Ising chain, with J₁, J₃, K, L and h

An infinite chain has spins σ = ±1. The energy is the sum over i of w = J₁σᵢ₋₁σᵢ + J₃σᵢ₋₃σᵢ + Kσᵢ₋₂σᵢ₋₁σᵢ + Lσᵢ₋₄σᵢ₋₃σᵢ₋₁σᵢ − hσᵢ. Bound the least energy per site, E₀, over all sequences, for (J₁, J₃, K, L, h) = (−3, 2, 3, −1, 2) and (8, 9, 5, 4, 27).

A sequence is a walk v → v′ on 16 states, the last four symbols, and w(x) is the cost of appending x. For any function u, u(v′) − u(v) telescopes, so E₀ ≥ min [w + u(v′) − u(v)] over all steps. Any cycle's mean cost is an upper bound, and the best u reaches the minimum mean cycle.

For (−3, 2, 3, −1, 2), no step is cheaper than appending + to −−−+, so E₀ ≥ −3 − 2 − 3 − 1 − 2 = −11. Howard's policy iteration chooses one step p from each state, at first the cheapest. It keeps the best cycle, reroutes the states that miss it, and solves u(v) = w − (cycle mean) + u(v′) along p. The next round takes the steps of least w + u(v′). The table gives each round's p, after rerouting, and its u.

v | w(+) | w(−) | p₁ | u₁ | p₂ | u₂ | p₃ | u₃
++++ | −1 | 1 | − | 4 | − | 5 | − | 5
+++− | 1 | −1 | − | 0 | − | 0 | − | 0
++−+ | −7 | 7 | + | −2 | + | 1 | + | 1
++−− | 7 | −7 | − | −2 | − | −3 | − | −3
+−++ | −3 | 3 | + | 2 | + | 4 | + | 4
+−+− | −5 | 5 | + | −2 | + | 2 | + | 2
+−−+ | −9 | 9 | + | −6 | + | −3 | + | −3
+−−− | 1 | −1 | − | 2 | + | 0 | + | 0
−+++ | 1 | −1 | − | 2 | − | 3 | − | 3
−++− | −1 | 1 | + | 0 | + | 4 | − | 2
−+−+ | −5 | 5 | + | 0 | + | 3 | + | 3
−+−− | 5 | −5 | − | 0 | − | −1 | − | −1
−−++ | −5 | 5 | + | 0 | + | 2 | + | 2
−−+− | −3 | 3 | + | 0 | + | 4 | + | 4
−−−+ | −11 | 11 | + | −8 | + | −5 | + | −5
−−−− | 3 | −3 | − | 0 | + | 2 | + | 2

Gaps are relative to the full range of the energy per site, from the minimum to the maximum mean cycle, 29/3.
Round 1: repeating (−) gives E₀ ≤ −3. The worst step, +−−− → −−−+, gives E₀ ≥ 1 − 8 − 2 = −9, a gap of 62%.
Round 2: repeating (−−+++−) gives E₀ ≤ −4. The worst step, −++− → ++−−, gives E₀ ≥ 1 − 3 − 4 = −6, a gap of 21%.
Round 3: repeating (−−+++−) gives E₀ ≤ −4. Take u = u₃. Then no excess Δ = w + u(v′) − u(v) + 4 is negative:

v | u | Δ(+) | Δ(−)
++++ | 5 | 3 | 0
+++− | 0 | 6 | 0
++−+ | 1 | 0 | 12
++−− | −3 | 11 | 0
+−++ | 4 | 0 | 5
+−+− | 2 | 0 | 6
+−−+ | −3 | 0 | 20
+−−− | 0 | 0 | 5
−+++ | 3 | 7 | 0
−++− | 2 | 2 | 0
−+−+ | 3 | 0 | 8
−+−− | −1 | 7 | 0
−−++ | 2 | 0 | 9
−−+− | 4 | 0 | 2
−−−+ | −5 | 0 | 24
−−−− | 2 | 0 | 1

Δ vanishes along +−−− → −−−+ → −−++ → −+++ → +++− → ++−− → +−−−, which repeats (+++−−−), so E₀ = (J₁ − 3J₃ + 3L)/3 = −4. No other cycle ties. A cheapest fault, …(+++−−−) −+++−−− (+++−−−)…, pays 5 on +−−− → −−−−. Now vary L alone. As E₀ is concave, certificates at the crossings and limits (not shown) prove the whole table.

a ground state | E₀ | range
(+++−−−) | L − 3 | L ≤ 1/4
(+++−−−−) | (3L − 20)/7 | 1/4 ≤ L ≤ 5/6
(++++−) | (−10 − 3L)/5 | 5/6 ≤ L ≤ 5
(++−−) | −L | L ≥ 5

For (8, 9, 5, 4, 27), no step is cheaper than appending + to −−+−, so E₀ ≥ −8 − 9 − 5 − 4 − 27 = −53.

v | w(+) | w(−)
++++ | −1 | 1
+++− | −35 | 35
++−+ | −11 | 11
++−− | −25 | 25
+−++ | −27 | 27
+−+− | −45 | 45
+−−+ | −37 | 37
+−−− | −35 | 35
−+++ | −9 | 9
−++− | −27 | 27
−+−+ | −19 | 19
−+−− | −17 | 17
−−++ | −19 | 19
−−+− | −53 | 53
−−−+ | −29 | 29
−−−− | −43 | 43

Write the state as abde. A linear program finds the best polynomial u of each degree.
Karp's algorithm finds the cycle (+++−+−), which gives E₀ ≤ −53/3. Gaps are relative to the full range, 182/3.
Degree 1, 4 coefficients: u = (27b + 20d + 37e)/3 gives E₀ ≥ −71/3, a gap of 9.9%.
Degree 2, 10 coefficients: u = (14a + 34b + 33d + 95e − 14ad − 24ae − 15bd − 15be)/6 gives E₀ ≥ −53/3. Then no excess Δ = w + u(v′) − u(v) + 53/3 is negative:

v | u | Δ(+) | Δ(−)
++++ | 18 | 50/3 | 0
+++− | −2/3 | 0 | 154/3
++−+ | 50/3 | 20/3 | 0
++−− | −2 | 0 | 64/3
+−++ | 50/3 | 0 | 58/3
+−+− | −12 | 0 | 166/3
+−−+ | 16/3 | 0 | 88/3
+−−− | −70/3 | 10 | 106/3
−+++ | 26 | 2/3 | 0
−++− | −26/3 | 16 | 154/3
−+−+ | 46/3 | 0 | 28/3
−+−− | −58/3 | 76/3 | 92/3
−−++ | 74/3 | 0 | 10/3
−−+− | −20 | 0 | 214/3
−−−+ | 4 | 28/3 | 68/3
−−−− | −122/3 | 58/3 | 182/3

Δ vanishes along +−+− → −+−+ → +−++ → −+++ → +++− → ++−+ → +−+−, which repeats (+++−+−), so E₀ = (−J₁ − J₃ − K − L − h)/3 = −53/3. No other cycle ties. A cheapest fault, …(+++−+−) ++++−+− (+++−+−)…, pays 2/3 on −+++ → ++++. Now vary J₃ alone.

a ground state | E₀ | range
(++−) | (3J₃ − 38)/3 | J₃ ≤ −20/3
(++++−) | (J₃ − 90)/5 | −20/3 ≤ J₃ ≤ 5
(++++−+−) | (−114 − J₃)/7 | 5 ≤ J₃ ≤ 17/2
(+++−+−) | (−44 − J₃)/3 | 17/2 ≤ J₃ ≤ 16
(+−) | −4 − J₃ | J₃ ≥ 16